A particle in a convex hexagon

The vertices are A(0, 0), B(8, 2), C(8, 7), D(7, 8), E(6, 8) and F(2, 6). Bound the lowest eigenvalue λ of the continuum −∇² with hard walls.

Bounds are rounded outwards (lower ones down, upper ones up), and mean energies are rounded up. Gaps and errors come from the printed bounds.

Each side has a linear function d that vanishes on it, and a point's distance from it is d/|∇d|.

side | function | length | value at (5, 4) | length/distance
AB | d₁ = 4y − x | 2√17 | 11 | 34/11
BC | d₂ = 8 − x | 5 | 3 | 5/3
CD | d₃ = 15 − x − y | √2 | 6 | 1/3
DE | d₄ = 8 − y | 1 | 4 | 1/4
EF | d₅ = x + 10 − 2y | 2√5 | 7 | 10/7
FA | d₆ = 3x − y | 2√10 | 11 | 20/11

The area is S = 41.5, the perimeter P = 26.457, and the last column adds up to Q = 8.5877. As d₁ + d₂ + 2d₅ = 28, the inradius is R ≤ 28/(√17 + 1 + 2√5) ≤ 2.919. With j = 2.4048255… the first zero of J₀, the classical inequalities for convex regions give:

name | inequality | bound
Hersch | λ ≥ (π/2R)² | 0.2895
Makai | λ ≥ (πP/4S)² | 0.2507
Faber–Krahn | λ ≥ πj²/S | 0.4377
Pólya–Szegő | λ ≤ j²Q/2S | 0.5984
Pólya | λ ≤ (πP/2S)² | 1.003

Next, |∇ψ|² = (∂yψ)² + (∂xψ)². The longest chords in these directions are (13/2)×(0, 1) (between E and (6, 3/2)) and (22/3)×(1, 0) (between B and (2/3, 2)). On a chord t×v, the squared derivative along v costs at least π²/t², so λ ≥ π²(4/169 + 9/484) ≥ 0.4171.

Barta's bound is the infimum of −∇²φ/φ for a positive φ. With φ = d₁^0.9 d₂^0.6 d₃^0.3 d₄^0.4 d₅^0.4 d₆^0.7 that ratio is

1.53/d₁² + 0.24/d₂² + 0.42/d₃² + 0.24/d₄² + 1.2/d₅² + 2.1/d₆² − 1.08/(d₁d₂) + 1.62/(d₁d₃) + 2.88/(d₁d₄) + 6.48/(d₁d₅) + 8.82/(d₁d₆) − 0.36/(d₂d₃) + 0.48/(d₂d₅) + 2.52/(d₂d₆) − 0.24/(d₃d₄) − 0.24/(d₃d₅) + 0.84/(d₃d₆) − 0.64/(d₄d₅) − 0.56/(d₄d₆) − 2.8/(d₅d₆).

Exact Bernstein coefficients on 12 triangles show it to be at least 0.315. At (4.9, 4.7), where d = (13.9, 3.1, 5.4, 3.3, 5.5, 10), it is 0.3163. This bound is below Faber–Krahn's.

Crouzeix–Raviart elements prove λ₂ ≥ 1.05, so Temple's bound is mean − variance/(1.05 − mean). The trial states are d₁d₂d₃d₄d₅d₆ times a polynomial. The mean energy and variance below belong to the polynomial that is best for Temple, and Rayleigh's upper bound has its own.

degree | terms | mean | variance | Temple | Rayleigh | gap/Rayleigh | time
0 | 1 | 0.8573 | 0.849 | no bound | 0.8573 | – | 5 ms
1 | 3 | 0.5989 | 0.0919 | 0.3951 | 0.5760 | 31% | 6 ms
2 | 6 | 0.5547 | 0.06365 | 0.4261 | 0.5303 | 20% | 7 ms
4 | 15 | 0.5747 | 0.05843 | 0.4517 | 0.5131 | 12% | 10 ms
6 | 28 | 0.5626 | 0.04494 | 0.4703 | 0.5093 | 7.7% | 20 ms
8 | 45 | 0.5590 | 0.03925 | 0.4790 | 0.50810 | 5.7% | 30 ms

Lehmann–Goerisch with 736 quintic finite-element functions gives 0.5072515 ≤ λ ≤ 0.5072526. Measured from the latter, Temple's error at degree 8 is about 33 times Rayleigh's. At E, with 153.4°, ψ grows as r^1.17, but these polynomials as r².